Ground state of 27 particles with the Yukawa repulsion exp(−r)/r in a 2D harmonic trap

27 identical classical particles move in 2 dimensions, each with the energy U = ρ²/2 at distance ρ from the centre. Each of the 351 pairs adds v = exp(−r)/r, with r the straight-line distance. Enclose the lowest energy E₀ over all configurations.

Bounds are rounded outwards (lower ones down, upper ones up). Gaps come from the printed bounds.

The tangent in r² at r = 2.15 gives v ≥ 0.13951 − 0.018461r² (rounded outwards). As Σ_pairs r² ≤ 27 Σρ², each particle is left with U − 0.498447ρ² ≥ 0, and E₀ ≥ 48.9. A regular 27-gon at ρ = 2.01 has the distances 0.467, 0.927, 1.375, 1.804, 2.209, 2.584, 2.924, 3.225, 3.481, 3.691, 3.851, 3.959, 4.013. Unrounded, they give v = 1.344, 0.4268, 0.1839, 0.09124, 0.04971, 0.02921, 0.01837, 0.01233, 0.008837, 0.006757, 0.005519, 0.004820, 0.004504, with U = 2.02005, so E₀ ≤ 113.6.

The best of 600 numerical descents (one mirror line), with its particles grouped by ρ, and with distances and energies from the unrounded positions:
particles | ρ | azimuths φ (°) | nearest r | ΣU | Σv within
4 | 0.57 to 0.59 | 63 154 245 334 | 0.817 | 0.668 | 2.705
9 | 1.28 to 1.43 | 15 54 95 133 175 213 255 294 334 | 0.85 to 0.91 | 8.240 | 5.346
14 | 2.19 to 2.35 | 0 26 51 77 103 128 154 180 205 231 257 283 308 334 | 0.91 to 1.01 | 35.275 | 6.684
Pairs between rows add 8.330 (1 with 2), 3.040 (1 with 3), 12.079 (2 with 3). The total, verified and rounded up, gives E₀ ≤ 82.367.

Let K(x, x′) = Σ_m K_m(ρ, ρ′) cos m(φ − φ′). If each K_m is a positive semidefinite form in a few functions of ρ, then Σ_ij K, with i = j included, is a sum of squares. Subtracting it and sharing the one-body terms among the pairs gives E₀ ≥ 351 min [v − 2K(x, x′) + W(x) + W(x′)] with W = [U − K(x, x)]/26. With functions adapted to the trial configuration above, a semidefinite program picks K at sampled positions, and the minimum is then bounded rigorously on small cells, and far out by the growth of U. Its dual, the relaxed optimum, is a pair distribution that no configuration need have. The table gives its (uncertified) particle count and mean ρ in zones cut midway between the rows above. Gaps are relative to 27a|v′(a)| = 22.7, with a = 0.914 the median nearest distance.
functions for m = 0, 1, … | relaxed optimum | lower bound | gap | seconds
4 2 2 1 1 | 3.68 at 0.49, 16.3 at 1.54, 7.02 at 2.22 | 70.2 | 54% | 5.1
5 3 3 2 2 1 1 1 | 5.33 at 0.72, 5.17 at 1.27, 16.5 at 2.06 | 77.46 | 22% | 7.7
6 5 4 4 3 3 2 2 2 1 1 1 | 3.24 at 0.53, 9.24 at 1.26, 14.52 at 2.2 | 81.374 | 4.4% | 8.8
8 7 6 6 5 5 5 4 4 3 3 2 2 2 1 1 1 | 4.18 at 0.6, 9.41 at 1.38, 13.41 at 2.26 | 82.209 | 0.70% | 25
11 9 9 8 8 7 7 6 6 6 5 5 4 4 4 3 3 2 2 2 2 1 1 1 | 3.99 at 0.58, 9.53 at 1.37, 13.48 at 2.26 | 82.251 | 0.51% | 46

A harmonic costs nothing on a thin ring where its own sum vanishes. On the trial's largest row, the unrounded angles give Σ_ij cos m(φ − φ′) = 0.0002, 1×10⁻⁵, 1×10⁻⁵, 0.005, 0.01, 7×10⁻⁵, 2×10⁻⁷, 0.0001, 0.02, 0.03, 0.0002, 0.0004, 0.03, 195.71 for m = 1 to 14. Of the best kernel's gap of 0.116 (with shares from unrounded values), 16% is the trial's Σ_ij K, led by m = 0 (7%). Passing from sampled positions to whole cells loses 60%, and the rest is pairs above the minimum.

The number n of particles with ρ < 1.8125 is 13 in the trial and 13.52 in the best kernel's relaxed optimum. Once n is fixed, pairs with two, one or no particles there can have separate minima. For n = 13 a new kernel gives 78 × 0.2327 + 182 × 0.234552 + 91 × 0.235611 ≥ 82.279. One more kernel is made for n = 0 to 12 together and one for n = 14 to 27 together (109 s in all), and each n takes the best bound from any kernel, the earlier ones included:
n | E, at least
0 to 10 | 82.467
11 | 82.401
12 | 82.335
13 | 82.279
14 | 82.281
15 | 82.314
16 | 82.346
17 to 27 | 82.379
Bounds above 82.367 rule out all but n = 12 to 16 for a ground state. In all, 82.279 ≤ E₀ ≤ 82.367, a gap of 0.39% against the tangent's 147%.